A moment bootstrap for the Kondo lattice model on the square lattice with flux π at n = 1

Spin-½ electrons move on an infinite two-dimensional lattice with sites A and B in each cell. Each site i also has a localized spin ½, labelled i′. Each cell's bonds, with the far end's cell offset in brackets, are of two types:
  α: A–B, B–A(1,0), with t = 1
  β: A–A(0,1), with t = 1; B–B(0,1), with t = −1
Each site has four bonds.

  H = −Σ_bonds t T_ij + Σ_sites J_K S_i·S_i′,

with T_ij = Σ_σ (c†_iσ c_jσ + h.c.), q_i = n_i − 1 and S_i the spin at i. Here J_K = 1. There is n = 1 electron per site, and e is the ground-state energy per site. Which families of operators raise the lower bound on e most?

Bounds on e are rounded outwards (lower ones down, upper ones up), and a tiny safety margin can shift even round values. Gaps and percentages come from the rounded bounds.

For any operators O_a, the matrix ⟨O_a† O_b⟩ is positive semidefinite. The expectation values (moments) of a ground state averaged over the symmetries of H, particle–hole included, obey this. So the least energy of all symmetric moments that do, and that have the given density, is a lower bound, which a sum of squares certifies. Symmetries may change signs of c, so within a type a hopping on a bond of opposite t counts with a minus sign. Sites are named by position, so B10 is site B of cell (1,0). The equation of motion
  [c↑(A11), H] = −[c↑(B01) + c↑(A10) + c↑(B11) + c↑(A12)] + 0.5(S(A11′)·σ c(A11))↑
suggests which O to try, with σ the Pauli matrices.

Positive density matrices on single bonds, kept throughout, give e ≥ −4.02668. At that optimum the amplitudes g = ⟨c†_i↑ c_j↑⟩ around the unprimed orbital of a site have Σg² = 4 × 0.4962² ≈ 0.985, above Pauli's limit ⟨n↑⟩(1 − ⟨n↑⟩) = 0.500 × 0.500 ≈ 0.250. Operators are taken from windows: those of radius 0 to 2, counted in bonds, around the sites A00 A01 hold 2, 8 and 18 sites. Taking as O every c_i and c†_i in the largest window gives −2.54679. That optimum has Σg² = 4 × 0.244² ≈ 0.238. The orbital is empty, spin up, spin down or doubly occupied with probabilities 0.081, 0.419, 0.419 and 0.081, for which Cauchy–Schwarz allows 0.419(√0.081 + √0.081)² ≈ 0.136, so no state has these moments. Adding b_iσ = (2n_i,−σ − 1)c_iσ and S_i′ c_i gives −2.01906. With windows of radius 0, 1 and 2 this bound is −4.02668, −2.06244 and −2.01906.

Upper bounds come from trial states. Uncorrelated sites, filled at random so as to minimize just the on-site terms, have energy −0.75. A Fermi sea among frozen local spins (hardly any net spin) gives e ≤ −1.93535. Separate strips holding 3/4 of the bonds, in matrix-product states of bond dimension 50, give e ≤ −1.73342. A gap is the distance from a lower bound to −1.93535, relative to the energy −0.75 + 1.93535 = 1.18535 gained over the uncorrelated sites.

Each round now tries every remaining family and keeps the best. One-site operators fill the window of radius 2, and the others that of radius 1, which has 9 bonds. Here a pair i, j is a bond; a triple i, j, k is any three connected sites; l is two bonds from i. Adjoints and all spin components are included, and an index may be primed. A ground state also has ⟨[H, O]⟩ = 0, which is tried for number-conserving O of low degree whose equation needs no new moments. Trials above a size limit were skipped. Each entry is the rise of the rounded lower bound, in percent of the distance 0.08371 from −2.01906 to the upper bound, and 0 stands for anything under 0.05.
family | new moments at first | round 1 | round 2 | round 3 | round 4 | round 5
{n_i, n_i², S_i S_i′, S_i, c†_i c_j} | 243 | 0 | 0 | 1.5 | kept | kept
{c_i c_i, c_i c_j} | 39 | 0 | 0 | 0 | 0.2 | 0
q_i c_j | 70 | 0 | 0.1 | 0.1 | 0.3 | 0.1
S_i c_j | 253 | 2.6 | kept | kept | kept | kept
c†_i c_j c_j | 69 | 0 | 0 | 0 | 0 | 0.1
S_i S_j | 273 | 0 | 4.9 | kept | kept | kept
S_i b_j | 253 | 0 | 0.6 | 0.2 | 0.2 | 0.2
q_i q_j c_k | 409 | 0 | 0 | 0 | not tried | not tried
c_i c_j c_k | 120 | 0 | 0 | 0 | 0 | 0
q_i c_l | 116 | 0 | 0 | 0 | 0 | 0
⟨[H, O]⟩ = 0 | 0 | 0 | 0 | 0 | 0.5 | kept
Once S_i c_j is in, the gain from S_i S_j grows from 0% to 4.9%. Once S_i S_j is in, the gain from {n_i, n_i², S_i S_i′, S_i, c†_i c_j} grows from 0% to 1.5%.

In the ladder each row adds to those above it. The last columns are some uncertified means at one optimum. Sums and limits use their unrounded values.
added | moments | largest matrix | seconds for this solve alone | lower bound | gap | S_i·S_i′ | T_ij on α | T_ij on β | Σg² | its Cauchy–Schwarz limit
bonds only | 48 | 10 | <0.1 | −4.02668 | 176% | −0.057 | 1.985 | 1.985 | 0.985 | 0.250
c_i | 57 | 18 | <0.1 | −2.54679 | 52% | −0.595 | 0.976 | 0.976 | 0.238 | 0.136
{b_i, S_i′ c_i} | 109 | 54 | <0.1 | −2.01906 | 7.1% | −0.158 | 0.931 | 0.931 | 0.216 | 0.248
S_i c_j | 362 | 90 | 0.2 | −2.01691 | 6.9% | −0.150 | 0.935 | 0.933 | 0.218 | 0.248
S_i S_j | 626 | 90 | 0.4 | −2.01278 | 6.5% | −0.144 | 0.936 | 0.933 | 0.218 | 0.248
{n_i, n_i², S_i S_i′, S_i, c†_i c_j} | 1191 | 109 | 3 | −2.01153 | 6.4% | −0.140 | 0.938 | 0.934 | 0.219 | 0.248
⟨[H, O]⟩ = 0 | 1191 | 109 | 4 | −2.01115 | 6.4% | −0.140 | 0.939 | 0.932 | 0.219 | 0.248
S_i b_j | 1559 | 126 | 6 | −2.01098 | 6.4% | −0.142 | 0.938 | 0.931 | 0.218 | 0.249
A spin with four neighbours has Σ_j S_i·S_j ≥ −1.5. In the row 'bonds only', the unprimed orbital of a site holds a spin with probability 0.508, which allows −0.762, yet the sum is −1.491. The later rows respect this to 0.01 on that orbital.

From the bound −2.01098 after round 5, leaving out {b_i, S_i′ c_i} costs 0.26811; c_i costs 0.05937; S_i c_j costs 0.00808; S_i S_j costs 0.00399; {n_i, n_i², S_i S_i′, S_i, c†_i c_j} costs 0.00162; ⟨[H, O]⟩ = 0 costs 0.00038; S_i b_j costs 0.00017.

The gap 0.07563 of the best bound splits among the terms of H by the difference of their uncertified means (each T as on the first bond of its type):
term | coefficient per site | mean in the bound | in the best trial state | part of the gap
S_i·S_i′ | 1 | −0.1416 | −0.0377 | 0.1039
T_ij on α bonds | −1 | 0.9380 | 0.9489 | −0.0109
T_ij on β bonds | −1 | 0.9314 | 0.9489 | −0.0175
These approximate parts add up to 0.0755.

Result: −2.01098 ≤ e ≤ −1.93535, a gap of 6.4%.